Two strictly correlated electrons in a double dot

In continuous three-dimensional space, the density ρ is a sum of normalized Gaussians ∝ exp(−a|r − R|²) with centres R on the z axis: weight 1 with a = 1 at z = 0 and weight 1 with a = 1 at z = 2. At distance d the two electrons repel with 1/d. V is the least mean repulsion of any plan, a joint distribution of their positions with density ρ.

Bounds on V are rounded outwards (lower ones down, upper ones up). Percentages come from the printed numbers.

Let s be the distance from the z axis. Each electron has ⟨z⟩ = 1, a variance of 1.50 in z, and ⟨s²⟩ = 1.00. The mean d² is at most 4(1.50 + 1.00), which would need a fixed centre of mass. As 1/d is falling and convex in d², V ≥ 0.3162, which misses by 7.4% of V (in percentages, the best upper bound below stands for V). Independent electrons would repel by 0.638 (uncertified).

Putting them on opposite sides of the axis keeps ρ and maximizes d² = (z − z′)² + (s + s′)², which leaves a transport problem in the half-plane of (z, s). On a mesh, a plan that pairs cells gives an upper bound. A bilinear Kantorovich potential with u(r) + u(r′) ≤ 1/d everywhere gives V ≥ ∫ρu. Both allow for the curvature of 1/d, at most 2/d³, inside the cells, and for the density beyond the mesh.
cells | V ≥ | V ≤ | gap/V | time
18×6 | 0.302 | 0.346 | 13% | 0.2 s
30×10 | 0.3332 | 0.3429 | 2.8% | 0.4 s
48×16 | 0.33919 | 0.34183 | 0.77% | 3 s
72×24 | 0.34052 | 0.34150 | 0.29% | 21 s
108×36 | 0.34095 | 0.34135 | 0.12% | 210 s

Moving the dots, with their shapes fixed (72×24 cells):
centres | V ≥ | V ≤
0, 0.5 | 0.4340 | 0.4356
0, 1 | 0.4099 | 0.4114
0, 3 | 0.2737 | 0.2744

The rest is uncertified, from the finest mesh. For an electron at a given z, the table has the density per unit length, the mean number to its left, its partner's mean position and distance, u on and off the axis, and half the Hartree potential on the axis, which an independent partner would give. Only the potentials' slopes are comparable.
z | per length | number to the left | partner's z | distance | u, s = 0 | u, s = 0.9 | ½v_H
−1 | 0.21 | 0.08 | 1.7 | 3.0 | 0.112 | 0.089 | 0.59
−0.5 | 0.44 | 0.24 | 2.0 | 3.0 | 0.167 | 0.138 | 0.72
0 | 0.57 | 0.50 | 2.2 | 2.9 | 0.222 | 0.185 | 0.81
0.5 | 0.50 | 0.78 | 2.3 | 2.9 | 0.275 | 0.225 | 0.84
1 | 0.42 | 1.00 | 1.0 | 2.9 | 0.318 | 0.247 | 0.84
1.5 | 0.50 | 1.22 | −0.3 | 2.9 | 0.275 | 0.225 | 0.84
2 | 0.57 | 1.50 | −0.2 | 2.9 | 0.222 | 0.185 | 0.81
2.5 | 0.44 | 1.76 | 0.02 | 3.0 | 0.167 | 0.138 | 0.72
3 | 0.21 | 1.92 | 0.3 | 3.0 | 0.112 | 0.089 | 0.59

The plan has a correlation coefficient of −0.67 along the axis and −0.81 across it. Its mean d² is 8.632, against the limit of 10.0, and d has mean 2.935 and spread 0.13. With 1.00 electrons below z = 1, both lie on one side of it with probability 0.002; the least possible is 0, and independence gives 0.50.